Inner projections for two particles on a 3-sphere, with van der Waals repulsion

Two spin-½ fermions on the surface of a 3-sphere in ℝ⁴ have H = −½(∇₁² + ∇₂²) + V, with V = 8/r⁶ along the chord r, for unit radius. E is the lowest level of symmetry ¹D°, whose states are functions of r times (x₁y₂ − x₂y₁)(z₁ − z₂) + (x₁z₂ − x₂z₁)(y₁ − y₂).

Bounds are rounded outwards (lower ones down, upper ones up). Gaps come from the printed numbers.

Write the state as f(r) times the free state with orbital momenta 1 and 2. On f, H = 11/2 + K + V, and means ⟨…⟩ have the weight r⁶(4 − r²)^(3/2) on [0, 2]. Here Krᵏ = ¼k(k + 10) rᵏ − k(k + 5) rᵏ⁻², so Kr = −6/r + (11/4)r and Kr² = −14 + 6r². Its levels are 0, 6, 14, … ⟨Krᵏ⟩ = 0 and ⟨r⟩ = μ = (16384/3465)/π ≈ 1.505105 give ⟨r⁻¹⟩ = (11/24)μ, ⟨r²⟩ = 7/3, ⟨r³⟩ = (32/13)μ, ⟨r⁴⟩ = 6, ⟨r⁵⟩ = (256/39)μ, ⟨r⁶⟩ = 33/2, ⟨r⁷⟩ = (4096/221)μ, ⟨r⁸⟩ = 143/3, ⟨r⁹⟩ = (229376/4199)μ and ⟨r¹⁰⟩ = 143.

Schwarz's inequality gives V ≥ |g⟩⟨g|/⟨g²/V⟩ for any g. Choosing g = (K − ε)f makes this weaker repulsion solvable: it lifts as many of K's levels above ε as the quadratic form G = ⟨fg⟩ + ⟨g²/V⟩ has negative directions. Try f = 1, with Kf = 0 and 1/V = r⁶/8:
⟨r⁶f²⟩ = ⟨r⁶⟩ = 33/2.
So G = (33/16)ε² − ε, negative from 0 to 0.485. Hence E − 11/2 ≥ 0.484.

At ε = 1.108, one level must be lifted:
f = 1 − 1.94r + 0.359r²
g = 11.64/r − 6.134 − 3.18548r + 1.756228r²
⟨fg⟩ ≈ ⟨11.64/r − 28.7156 + 12.89324r + 5.7339532r² − 4.5506696r³ + 0.63048585r⁴⟩ ≈ −0.977702
⟨g²/V⟩ ≈ ⟨16.9362r⁴ − 17.84994r⁵ − 4.5665023r⁶ + 9.9955571r⁷ − 1.4247653r⁸ − 1.3986073r⁹ + 0.3855421r¹⁰⟩ ≈ 0.977265.
G ≈ −0.000437 < 0, so E − 11/2 ≥ 1.108. Bazley's projection on 1, 2, 4, 8 and 16 of K's eigenfunctions gives 0.484, 0.885, 1.1075, 1.11638 and 1.1171958.

Building f from the first n of 1, r, r², …, with Rayleigh–Ritz in the same, encloses E − 11/2. Gaps are relative to V's shift of this level, about 1.12.
n | lower | upper | gap | time
2 | 1.00 | 1.20 | 18% | 10 ms
3 | 1.108 | 1.178 | 6.3% | 10 ms
4 | 1.110 | 1.126 | 1.4% | 10 ms
6 | 1.1166 | 1.1200 | 0.30% | 20 ms
8 | 1.11697 | 1.11774 | 0.069% | 30 ms
12 | 1.117193 | 1.117218 | 0.0022% | 60 ms
16 | 1.11719940 | 1.11720030 | 8.0×10⁻⁵% | 0.11 s
24 | 1.1171996204 | 1.1171996299 | 8.5×10⁻⁷% | 0.24 s
So 6.6171996204 ≤ E ≤ 6.6171996299.